The first gap of the optical superlattice −6 cos 2x − 8 cos 4x − 5 cos 8x

An atom on the infinite line has H = −d²/dx² + V with V = −6 cos 2x − 8 cos 4x − 5 cos 8x, of period π, in recoil units. Bound the gap between bands 1 and 2.

Bounds are rounded outwards (lower ones down, upper ones up). Percentages, and bounds on the gap for this V, come from the printed numbers.

V is even, so by Floquet theory gap n lies between the levels aₙ and bₙ that grow out of cos nx and sin nx. Here they are a₁ and b₁, of antiperiod π. Adding the amplitudes gives V ≥ v = −19.

a₁ is the lowest level among cos x, cos 3x, cos 5x, …, where
V cos x = −3 cos x − 7 cos 3x − 4 cos 5x − 2.5 cos 7x − 2.5 cos 9x
V cos 3x = −7 cos x − 5.5 cos 5x − 4 cos 7x − 2.5 cos 11x
V cos 5x = −4 cos x − 5.5 cos 3x − 3 cos 7x − 4 cos 9x − 2.5 cos 13x
Twice the mean of f(H − E)g, for f and g up to cos 5x, is the matrix

  [−2 − E, −7, −4]
  [−7, 9 − E, −5.5]
  [−4, −5.5, 25 − E]

At E = −6.5 its pivots in Gaussian elimination (exact in sign) are 4.50, 4.61 and −1.86. As one is negative, min–max gives a₁ < −6.5. On the omitted waves H − E ≥ q² + v − E, where q ≥ 7 is the wave number. So the Schur complement is at least the matrix minus Σ uuᵀ/(q² + v − E), with u each wave's column of couplings. For the lower bound take E = −7.3:

omitted | u | denominator
cos 7x | (−2.5, −4, −3) | 49 − 19 + 7.3 = 37.3
cos 9x | (−2.5, 0, −4) | 81 − 19 + 7.3 = 69.3
cos 11x | (0, −2.5, 0) | 121 − 19 + 7.3 = 109.3
cos 13x | (0, 0, −2.5) | 169 − 19 + 7.3 = 157.3

The entries that change are
(1, 1): 5.3 − 6.25/37.3 − 6.25/69.3 ≈ 5.042
(1, 2): −7 − 10/37.3 ≈ −7.268
(1, 3): −4 − 7.5/37.3 − 10/69.3 ≈ −4.345
(2, 2): 16.3 − 16/37.3 − 6.25/109.3 ≈ 15.814
(2, 3): −5.5 − 12/37.3 ≈ −5.822
(3, 3): 32.3 − 9/37.3 − 16/69.3 − 6.25/157.3 ≈ 31.788

The pivots become 5.04, 5.34 and 0.679. As none is negative, a₁ ≥ −7.3.

b₁ is the lowest level among sin x, sin 3x, sin 5x, …, where
V sin x = 3 sin x + sin 3x − 4 sin 5x + 2.5 sin 7x − 2.5 sin 9x
V sin 3x = sin x − 0.5 sin 5x − 4 sin 7x − 2.5 sin 11x
V sin 5x = −4 sin x − 0.5 sin 3x − 3 sin 7x − 4 sin 9x − 2.5 sin 13x
Up to sin 5x the matrix is

  [4 − E, 1, −4]
  [1, 9 − E, −0.5]
  [−4, −0.5, 25 − E]

At E = 3.2 its pivots are 0.800, 4.55 and −2.65. As one is negative, b₁ < 3.2. For the lower bound take E = 2.7:

omitted | u | denominator
sin 7x | (2.5, −4, −3) | 49 − 19 − 2.7 = 27.3
sin 9x | (−2.5, 0, −4) | 81 − 19 − 2.7 = 59.3
sin 11x | (0, −2.5, 0) | 121 − 19 − 2.7 = 99.3
sin 13x | (0, 0, −2.5) | 169 − 19 − 2.7 = 147.3

The entries that change are
(1, 1): 1.3 − 6.25/27.3 − 6.25/59.3 ≈ 0.96567
(1, 2): 1 + 10/27.3 ≈ 1.36630
(1, 3): −4 + 7.5/27.3 − 10/59.3 ≈ −3.89391
(2, 2): 6.3 − 16/27.3 − 6.25/99.3 ≈ 5.65098
(2, 3): −0.5 − 12/27.3 ≈ −0.93956
(3, 3): 22.3 − 9/27.3 − 16/59.3 − 6.25/147.3 ≈ 21.65808

The pivots become 0.966, 3.72 and 0.339. As none is negative, b₁ ≥ 2.7.

So 9.2 ≤ b₁ − a₁ ≤ 10.5. With other numbers of waves in each sector:

waves | a₁ | b₁ | uncertainty/gap | time
1 | [−15, −1] | [−11, 5] | 302% | 2 ms
2 | [−8.6, −5.4] | [0.6, 3.9] | 65% | 3 ms
3 | [−7.28, −6.56] | [2.70, 3.13] | 12% | 2 ms
4 | [−7.11, −6.94] | [2.83, 2.99] | 3.3% | 2 ms
5 | [−7.083, −7.055] | [2.8670, 2.8727] | 0.34% | 2 ms
6 | [−7.0792, −7.0758] | [2.8676, 2.8700] | 0.058% | 3 ms
7 | [−7.07887, −7.07846] | [2.86793, 2.86809] | 0.0057% | 2 ms
8 | [−7.078841, −7.078791] | [2.867949, 2.867992] | 0.00093% | 3 ms

The gap therefore lies in [9.946740, 9.946833].

A band's Wannier function is centred on x = 0 if its two edges have the same parity, and on π/2 otherwise (Kohn, Zak). Certified with up to 24 waves, and rounded outwards:

band | bottom | top | centre
1 | a₀ ≥ −7.0840 | a₁ ≤ −7.0787 | 0
2 | b₁ ≥ 2.8679 | a₂ ≤ 3.2319 | π/2
3 | b₂ ≥ 6.9081 | b₃ ≤ 8.6643 | 0

Changing one amplitude:

amplitude of cos 8x | a₁ − b₁
5 | [−8.94, −8.93]
0 | [−9.50, −9.49]
−2.5 | [−9.74, −9.73]
−5 | [−9.95, −9.94]
−10 | [−10.4, −10.3]
−15 | [−10.7, −10.6]